Quantum Max Cut on a triangle-free graph with 14 vertices and 19 edges

On 14 qubits, hᵢⱼ = (1 − SWAPᵢⱼ)/2 projects on a singlet. Bound the top eigenvalue λ of Σ hᵢⱼ over the 19 edges 1–2, 1–8, 2–3, 2–12, 3–4, 3–9, 4–5, 4–13, 5–6, 6–7, 7–8, 7–11, 8–9, 9–10, 10–11, 10–14, 11–12, 12–13, 13–14.

Bounds are rounded outwards (lower ones down, upper ones up). Percentages come from the printed bounds, and the share of λ that the matching achieves is rounded down.

Any state's score bounds λ from below. A maximum cut, {1,3,5,7,10,12,13} | {2,4,6,8,9,11,14}, misses 8–9, 12–13, and scores 17/2 as a product state. Singlets on the matching 1–8, 2–12, 3–9, 4–13, 5–6, 7–11, 10–14 leave 1/4 on the other edges, and score 7 + 12/4 = 10.

From above, a star of d edges has Σh ≤ (d+1)/2, so the positive parts of 2⟨h⟩ − 1 form a fractional matching. Its dual, yᵢ + yⱼ ≥ 1 with y = 1/2 on every vertex, gives λ ≤ (19 + 7)/2 = 13.

Squares of Hermitian operators are nonnegative, and expand by h² = h and {hᵢⱼ, hᵢₖ} = (hᵢⱼ + hᵢₖ − hⱼₖ)/2. Images are under (1 14)(2 10)(3 11)(4 7)(5 6)(8 13)(9 12).
  (3 − 2(h₁,₂ + h₁,₈))² = 9 − 6(h₁,₂ + h₁,₈) − 2h₂,₈, weight 1, 2 images
  (2 − (h₁,₂ + h₂,₃ + h₂,₁₂))² = 4 − 2(h₁,₂ + h₂,₃ + h₂,₁₂) − 0.5(h₁,₃ + h₁,₁₂ + h₃,₁₂), weight 3, 2 images
  (2 − (h₂,₃ + h₃,₄ + h₃,₉))² = 4 − 2(h₂,₃ + h₃,₄ + h₃,₉) − 0.5(h₂,₄ + h₂,₉ + h₄,₉), weight 3, 2 images
  (2 − (h₃,₄ + h₄,₅ + h₄,₁₃))² = 4 − 2(h₃,₄ + h₄,₅ + h₄,₁₃) − 0.5(h₃,₅ + h₃,₁₃ + h₅,₁₃), weight 3, 2 images
  (3 − 2(h₄,₅ + h₅,₆))² = 9 − 6(h₄,₅ + h₅,₆) − 2h₄,₆, weight 1, 2 images
  (2 − (h₁,₈ + h₇,₈ + h₈,₉))² = 4 − 2(h₁,₈ + h₇,₈ + h₈,₉) − 0.5(h₁,₇ + h₁,₉ + h₇,₉), weight 3, 2 images
  (2 − (h₂,₁₂ + h₁₁,₁₂ + h₁₂,₁₃))² = 4 − 2(h₂,₁₂ + h₁₁,₁₂ + h₁₂,₁₃) − 0.5(h₂,₁₁ + h₂,₁₃ + h₁₁,₁₃), weight 3, 2 images
The weighted sum is ≥ 0, with constant 2×9 + 2×3×4 + 2×3×4 + 2×3×4 + 2×9 + 2×3×4 + 2×3×4 = 156. Dropping non-edges, each coefficient of −h should reach 12:
  1–2, 10–14: 6 + 3×2 = 12
  1–8, 13–14: 6 + 3×2 = 12
  2–3, 10–11: 2×3×2 = 12
  2–12, 9–10: 2×3×2 = 12
  3–4, 7–11: 2×3×2 = 12
  3–9, 11–12: 2×3×2 = 12
  4–5, 6–7: 3×2 + 6 = 12
  4–13, 7–8: 2×3×2 = 12
  5–6: 2×6 = 12
  8–9, 12–13: 2×3×2 = 12
So λ ≤ 156/12 = 13.

Diagonalization certifies 11.6140 ≤ λ ≤ 11.6141. Measured from the lower end, the stars are 12% off and these squares 12%. At level k of a hierarchy, a semidefinite program finds the best sum of squares of degree-k polynomials in Paulis or swaps:
  Pauli level 1 (49 moments): λ ≤ 16.7453, 44% off
  swap level 1 (1582 moments, 1 s): λ ≤ 12.1190, 4.3% off
  Pauli level 2 (1582 moments, 3 s): λ ≤ 11.7799, 1.4% off

Uncertified ⟨h⟩ at swap level 1 (in brackets, the top eigenstate), for one edge of each symmetry class: 0.66 (0.62) on 1–2, 0.72 (0.78) on 1–8, 0.55 (0.45) on 2–3, 0.66 (0.71) on 2–12, 0.65 (0.66) on 3–4, 0.66 (0.67) on 3–9, 0.63 (0.59) on 4–5, 0.60 (0.59) on 4–13, 0.77 (0.80) on 5–6, 0.53 (0.35) on 8–9. Summed before rounding, the relaxation puts 3.120 on 1–2, 1–8, 2–3, 3–9, 8–9, whose top eigenvalue is ≈ 3.118. That constraint with its symmetry images gains almost nothing.

By the printed squares alone, the matching achieves 10/13 ≥ 76.9% of λ.